Rabi-coupled bosons on the ladder with unequal legs at filling 1

Each site of the infinite ladder with unequal legs (one leg of A sites and one of B sites) holds any number of bosons a and b, with n = n_a + n_b. An A site (1/2 of all) has 2 AA bonds and 1 rung bond, and a B site has 2 BB bonds and 1 rung bond.
H = −Σ_AA K_ij − ½ Σ_BB K_ij − ½ Σ_rung K_ij + Σ u_i, with K_ij = a_i†a_j + b_i†b_j + h.c. and u = ¾n_a(n_a − 1) + ¾n_b(n_b − 1) − (2/3)(a†b + b†a), to which B sites add ¼n.
Bound e, the lowest energy per site at mean density ⟨n⟩ = 1.

Bounds and percentage ranges are rounded outwards (lower ends down, upper ends up), and the tail's coefficients down. Gaps and other percentages come from the printed numbers.

Anderson's bound writes H as a sum of overlapping cluster Hamiltonians h, each at least its lowest level. A chemical potential handles the density: replacing u by v = u + 2.18n shifts e by 2.18. Each h conserves N = Σ n, so small N can be diagonalized (levels at or near the minimum are rounded down, to certified floors). For the tail of large N, h is bounded by a sum of one-site floors, since ±K_ij ≤ n_i + n_j, and minimizing over the composition, with a†b + b†a ≤ n, gives u ≥ (3/8)n² − (17/12)n before the shift on B.
An AA bond has h = −K₁₂ + 0.4(v₁ + v₂). On |b, b⟩, |a, b⟩, |a, a⟩, |b², 0⟩, |ab, 0⟩, |a², 0⟩ (symmetrized) it is [1.744, −(4/15)√2, 0, −2, 0, 0; −(4/15)√2, 1.744, −(4/15)√2, 0, −2, 0; 0, −(4/15)√2, 1.744, 0, 0, −2; −2, 0, 0, 2.344, −(4/15)√2, 0; 0, −2, 0, −(4/15)√2, 1.744, −(4/15)√2; 0, 0, −2, 0, −(4/15)√2, 2.344]. For N = 0…7 the lowest levels are 0, −0.395, −0.667, −0.8052, −0.8057, −0.666, −0.384, 0.041. For whole n the floor is 0.15n² − (521/750)n ≥ 0.6n − 2.7787 on each end, so h ≥ 0.6N − 5.5574, which is at least −0.7574 from N = 8 on.
A BB bond has h = −½K₁₂ + (1/3)(v₁ + v₂). For N = 0…2 the lowest levels are 0, 0.088, 0.274. For whole n the floor is 0.125n² − (73/450)n ≥ 0.2n − 0.23723 on each end, so h ≥ 0.2N − 0.47446, which is at least 0.1255 from N = 3 on.
A rung bond, from A to B, has h = −½K₁₂ + 0.2v₁ + (1/3)v₂. For N = 0…5 the lowest levels are 0, −0.0748, −0.074, 0.01, 0.18, 0.437. For whole n the floor is 0.075n² − 0.34734n ≥ 0.3n − 1.38936 on A and 0.125n² − (73/450)n ≥ 0.3n − 191/450 on B, so h ≥ 0.3N − 1.8139, which is at least −0.0139 from N = 6 on.
So e ≥ −2.18 + 1/2 × (−0.8057) + 1/2 × 0 + 1/2 × (−0.0748) ≥ −2.621.

For the star of bonds around an A site, let h be 0.65u + 1.14n at the centre, plus the mean of 0.34u + 0.85n − K over its 2 AA neighbours, plus 0.68u + 0.87n − 0.46K for its rung neighbour. For N = 0…8 the lowest levels are 0, −0.319, −0.564, −0.74, −0.855, −0.911, −0.9109, −0.856, −0.748, and none is below −0.588 from there to N = 15. For whole n the floor is 0.24375n² − 1.2409n ≥ 0.4n − 2.72895 on the centre, 0.06375n² − 0.31584n ≥ 0.4n − 2.00004 on each of 2 tips and 0.255n² − (23/60)n ≥ 0.4n − 41/75 on one tip, so h ≥ 0.4N − 7.2757, which is at least −0.8757 from N = 16 on.
For the star of bonds around a B site, let h be 0.19u + 0.61n at the centre, plus the mean of 0.13u + 0.53n − 0.5K over its 2 BB neighbours, plus 0.01u + 0.02n − 0.04K for its rung neighbour. For N = 0…6 the lowest levels are 0, −0.016, −0.024, −0.0257, −0.021, −0.011, 0.004, and none is below 0.025 from there to N = 16. For whole n the floor is 0.07125n² − (91/600)n ≥ 0.06n − 0.14042 on the centre, 0.024375n² − (73/1200)n ≥ 0.06n − 0.14417 on each of 2 tips and 0.00375n² − (41/1200)n ≥ 0.06n − 0.59042 on one tip, so h ≥ 0.06N − 1.01918, which is at least 0.0008 from N = 17 on.
The stars add up to H with u replaced by u + 2.01n, so e ≥ −2.01 + 1/2 × (−0.911) + 1/2 × (−0.0257) ≥ −2.479.

Trial states bound e from above. The best Gutzwiller product of one-site states that was found has probabilities P(0), P(1), … ≈ 0.167, 0.365, 0.302, 0.128, 0.032, 0.005, 0.001, <0.001, … with |⟨a⟩| = 0.86 and |⟨b⟩| = 0.86 on A, and 0.592, 0.333, 0.068, 0.007, <0.001, … with |⟨a⟩| = 0.49 and |⟨b⟩| = 0.49 on B. From its unrounded amplitudes, on-site energy −0.2706 and hopping −2.133 give e ≤ −2.403. Products of clusters of 2 sites, holding 1/2 of the AA bonds and 1/2 of the BB bonds, give −2.410. Matrix-product states of bond dimension 2, 4 and 8 give −2.423, −2.429 and −2.431.

In the table, a cluster's bonds first have equal weights within a class, each with its share of its ends. Then each u, n and bond gets its own weight. The chemical potential is optimized for every entry. Sectors up to the listed N (lower for a row's smaller clusters) are certified one by one, on symmetric states, which hold the lowest level by Perron–Frobenius. An asterisk means that the tail's floor is reached, so a higher N could do better. Gaps from the reweighted bounds to −2.431 are relative to T = 2.14, the size of the hopping energy in the matrix-product state.
clusters | sites | N ≤ | states in the largest sector | e ≥ (equal) | e ≥ (reweighted) | gap | seconds
bonds | 2, 2, 2 | 18 | 1330 | −2.620 | −2.538* | 5.0% | 2
pairs of adjacent bonds of one class + rung bonds | 3, 3, 2 | 19 | 21472 | −2.584 | −2.498* | 3.1% | 13
stars | 4, 4 | 16 | 125829 | −2.524 | −2.479* | 2.2% | 110

For the stars, leaving the weights of n, of u or of the bonds unoptimized gives −2.487, −2.484 or −2.481. With all weights free, also making equivalent sites agree on every P(n) up to n = 4 gives −2.478. Thus −2.478 ≤ e ≤ −2.431, and the Gutzwiller bound is too high by 1.3% to 3.6% of T.

With the hopping scaled by s, using reweighted bonds:
s | e ≥ | Gutzwiller e ≤
1/4 | −0.939 | −0.860
1/2 | −1.461 (limited by the tail) | −1.354
3/4 | −1.997 (limited by the tail) | −1.873
5/4 | −3.080 (limited by the tail) | −2.939
3/2 | −3.623 (limited by the tail) | −3.478
2 | −4.716 (limited by the tail) | −4.564
As e is concave in s, the true hopping energy at s = 1 is at least (−4.716 + 2.431)/1 = −2.285 and at most (−2.431 + 0.939)/0.75 < −1.989.